Casimir bounds for Mn₁₂ as a cubane inside an eight-membered ring

All 12 sites are Mn²⁺ (s = 5/2). H = Σ J Sᵢ·Sⱼ over 26 bonds (model values, cm⁻¹):
J = 3 on 1–6, 1–12, 2–6, 2–8, 3–8, 3–10, 4–10, 4–12
J = 2 on 5–6, 5–12, 6–7, 7–8, 8–9, 9–10, 10–11, 11–12
J = 1 on 1–2, 1–3, 1–4, 1–5, 2–3, 2–4, 2–7, 3–4, 3–9, 4–11
Bound E₀, the lowest of its 2.2×10⁹ energies, by splitting H into solvable pieces.

Bounds, including those in the coupled state's steps, are rounded outwards (lower ones down, upper ones up). Gaps, the slack and its shares come from the printed numbers.

If H is a sum of pieces, E₀ is at least the sum of their lowest eigenvalues. S(A) sums the spins on the sites A, so S(A)² = Σ s(s+1) + 2Σ Sᵢ·Sⱼ. Two such spins of sizes a and b, coupled to c (written a ⊗ b → c), have S(A)·S(B) = [c(c+1) − a(a+1) − b(b+1)]/2. Images are under the 8 symmetries generated by (2 4)(6 12)(7 11)(8 10) and (1 2)(3 4)(5 7)(8 12)(9 11).

Minimizing each bond, E₀ ≥ −10×(5/2)×(5/2 + 1) − 8×3×(5/2)×(5/2 + 1) − 8×2×(5/2)×(5/2 + 1) = −437.5. That would need S₁·S(2…6,12) = −6×8.75 = −52.5, below its minimum −40.

A star is a site with some of its neighbours. A linear program shares the couplings among stars:
  0.5 S₁·S(2…6,12) ≥ −0.5×(5/2)×(15 + 1) = −20; likewise S₂·S(1,3,4,6,7,8), S₃·S(1,2,4,8,9,10) and S₄·S(1,2,3,10,11,12)
  2 S₆·S(1,2,5,7) ≥ −2×(5/2)×(10 + 1) = −55; likewise S₈·S(2,3,7,9), S₁₀·S(3,4,9,11) and S₁₂·S(1,4,5,11)
  0.5 S₁·S(5,6,12) ≥ −0.5×(5/2)×(15/2 + 1) = −10.625; likewise S₂·S(6,7,8), S₃·S(8,9,10) and S₄·S(10,11,12)
Pairs in several pieces get their full J: 2×0.5 = 1 on 1–2, 1–3, 1–5; 2 + 2×0.5 = 3 on 1–6 (and pairs equivalent by symmetry). So E₀ ≥ −4×20 − 4×55 − 4×10.625 = −342.5. No weights do better: ⟨Sᵢ·Sⱼ⟩ = −6.25 on 1–2, 1–3; −7.5 on 1–5; −6.875 on 1–6, 5–6 (and images) obeys all such inequalities at this energy. But it makes S(1,2,3,4)² = 35 + 2×(−6×6.25) = −40, below its minimum 0.

Adding triangles and tetrahedra:
  (3/2) S₆·S(1,2,5,7) ≥ −(3/2)×(5/2)×(10 + 1) = −165/4; likewise S₈·S(2,3,7,9), S₁₀·S(3,4,9,11) and S₁₂·S(1,4,5,11)
  (1/3) S₁·S(3,6,12) ≥ −(1/3)×(5/2)×(15/2 + 1) = −85/12; likewise S₂·S(4,6,8), S₃·S(1,8,10) and S₄·S(2,10,12)
  (1/6) S(1,2,3,4)² ≥ 0
  (1/3) S(1,2,6)² ≥ (1/3)×(1/2)×(3/2) = 1/4; likewise S(1,4,12)², S(2,3,8)² and S(3,4,10)²
  (1/4) S(1,5,6)² ≥ (1/4)×(1/2)×(3/2) = 3/16 [8 images]
Pairs in several pieces get their full J: 2/3 + 1/3 = 1 on 1–2; 3×1/3 = 1 on 1–3; 2×1/2 = 1 on 1–5; 3/2 + 2/3 + 1/2 + 1/3 = 3 on 1–6; 3/2 + 1/2 = 2 on 5–6 (and pairs equivalent by symmetry). Subtract the squares' s(s+1) terms, (32/3)×(35/4) = 280/3. So E₀ ≥ −4×165/4 − 4×85/12 + 4×1/4 + 8×3/16 − 280/3 = −1705/6. Bicliques such as S(1,2)·S(3,4,6) gain nothing.

S(A)², S(B)² and S(A)·S(B) commute, so mixed pieces are solvable too, bonded or not:
  −0.23 S(1,3)·S(2,4,7,11) + 0.24 S(1,3)² + 0.04 S(2,4,7,11)² is least at 4 ⊗ 10 → 14: −0.23×40 + 0.24×20 + 0.04×110 = 0 [2 images]
  −0.09 S(5,7)·S(1,2,3,4) + 0.01 S(5,7)² + 0.03 S(1,2,3,4)² is least at 5 ⊗ 7 → 12: −0.09×35 + 0.01×30 + 0.03×56 = −1.17 [4 images]
  −0.14 S₅·S(1,2,4,7) + 0.025 S(1,2,4,7)² is least at 5/2 ⊗ 7 → 19/2: −0.14×17.5 + 0.025×56 = −1.05 [8 images]
  S₆·S(1,2,5,7) + 0.13 S(1,2,5,7)² is least at 5/2 ⊗ 9 → 13/2: (−25) + 0.13×90 = −13.3 [4 images]
  S₆·S(1,2,5) + 0.19 S(1,2,5)² is least at 5/2 ⊗ 13/2 → 4: (−18.75) + 0.19×48.75 = −9.4875 [8 images]
  −0.08 S₅·S₉ ≥ −0.08×(5/2)×(5/2) = −0.5; likewise S₇·S₁₁
Pairs in several pieces get their full J: 2×0.38 + 0.26 + 4×0.06 + 4×0.05 − 2×0.23 = 1 on 1–2; 0.48 + 0.08 + 4×0.06 + 4×0.05 = 1 on 1–3; 2×0.38 + 2×0.26 + 0.08 + 2×0.05 − 2×0.09 − 2×0.14 = 1 on 1–5; 3×1 = 3 on 1–6; 0.38 + 0.26 + 0.05 − 2×0.09 − 2×0.14 − 0.23 = 0 on 1–7; 0.08 + 2×0.05 − 2×0.09 = 0 on 1–9; 2×1 = 2 on 5–6; 0.26 + 0.02 − 2×0.14 = 0 on 5–7; 0.08 − 0.08 = 0 on 5–9 (and pairs equivalent by symmetry). Subtract the squares' s(s+1) terms, 9.28×8.75 = 81.2. So E₀ ≥ −4×1.17 − 8×1.05 − 4×13.3 − 8×9.4875 − 2×0.5 − 81.2 = −224.38.

Any state's mean energy bounds E₀ from above. A collinear state with 6, 8, 10, 12 down frustrates 1–2, 1–3, 1–4, 1–5, 2–3, 2–4, 2–7, 3–4, 3–9, 4–11 and gives −8×18.75 − 8×12.5 + 10×6.25 = −187.5. In a coupled state Sᵢ acts as gᵢS(A) (projection theorem), with g = 1 at first. Joining A to B adds the energy K times the product S(A)·S(B), where K = Σ J gᵢgⱼ over the bonds between them:
  Align S(1,4,5,11) to 10: g = 1/4, inner bonds 3×1×6.25 = 18.75.
  Align S(2,3,7,9) to 10: g = 1/4, inner bonds 3×1×6.25 = 18.75.
  Align S(6,10) to 5: g = 1/2.
  S(1,4,5,11) with S₁₂, 10 ⊗ 5/2 → 15/2: product (63.75 − 110 − 8.75)/2 = −27.5, K = 2×3×(1/4) + 2×2×(1/4) = 2.5, energy −68.75; g scales by (110 − 27.5)/63.75 = 22/17 and −5/17.
  S(2,3,7,9) with S₈, 10 ⊗ 5/2 → 15/2: product (63.75 − 110 − 8.75)/2 = −27.5, K = 2×3×(1/4) + 2×2×(1/4) = 2.5, energy −68.75; g scales by (110 − 27.5)/63.75 = 22/17 and −5/17.
  S(1,4,5,11,12) with S(2,3,7,8,9), 15/2 ⊗ 15/2 → 15: product (240 − 63.75 − 63.75)/2 = 56.25, K = 4×1×(11/34)×(11/34) = 121/289, energy < 23.5511; g scales by 1/2 and 1/2.
  S(1…5,7,8,9,11,12) with S(6,10), 15 ⊗ 5 → 10: product (110 − 240 − 30)/2 = −80, K = 4×3×(11/68)×(1/2) + 4×2×(11/68)×(1/2) = 55/34, energy −2200/17.
So E₀ ≤ 2×18.75 − 2×68.75 + 23.5511 − 2200/17 < −205.86, with S = 10.

method | certified E₀ | relative gap to −215.33
26 bonds | ≥ −437.50 | 103%
+ 288 stars | ≥ −342.50 | 59%
+ 17 triangles and tetrahedra | ≥ −284.17 | 32%
+ 27 bicliques | ≥ −284.17 | 32%
28 pieces as above | ≥ −224.38 | 4.2%
best mixed pieces found on pairs, ≤ 6 connected sites, stars or bicliques (0.1 s) | ≥ −223.92 | 4.0%
SDP, ⟨O†O⟩ ≥ 0 for O linear in the spins (13 moments, <0.1 s) | ≥ −265.63 | 23%
SDP, O quadratic (330 moments, 0.3 s) | ≥ −217.36 | 0.94%
collinear | ≤ −187.50 | 13%
coupled | ≤ −205.86 | 4.4%
matrix-product state (80 multiplets kept, S = 8, 7 s) | ≤ −215.33 | 0

Uncertified ⟨Sᵢ·Sⱼ⟩, averaged over images, in the matrix-product state (coupled state in brackets): 3.18 (6.07) on 1–2, −0.31 (5.89) on 1–3, 4.97 (6.25) on 1–5, −6.06 (−6.67) on 1–6, −6.37 (−6.67) on 5–6. The last split's slack, −215.33 + 224.38 = 9.05, divides among its pieces by how far their means in that state (from unrounded correlations) exceed their minima:
piece | mean | minimum | share with images
S₆·S(1,2,5) + 0.19 S(1,2,5)² | −8.75 | −9.4875 | 65%
−0.14 S₅·S(1,2,4,7) + 0.025 S(1,2,4,7)² | −0.925 | −1.05 | 11%
S₆·S(1,2,5,7) + 0.13 S(1,2,5,7)² | −13.07 | −13.3 | 10%
−0.23 S(1,3)·S(2,4,7,11) + 0.24 S(1,3)² + 0.04 S(2,4,7,11)² | 0.36 | 0 | 8%
−0.09 S(5,7)·S(1,2,3,4) + 0.01 S(5,7)² + 0.03 S(1,2,3,4)² | −1.06 | −1.17 | 5%
−0.08 S₅·S₉ | −0.463 | −0.5 | 1%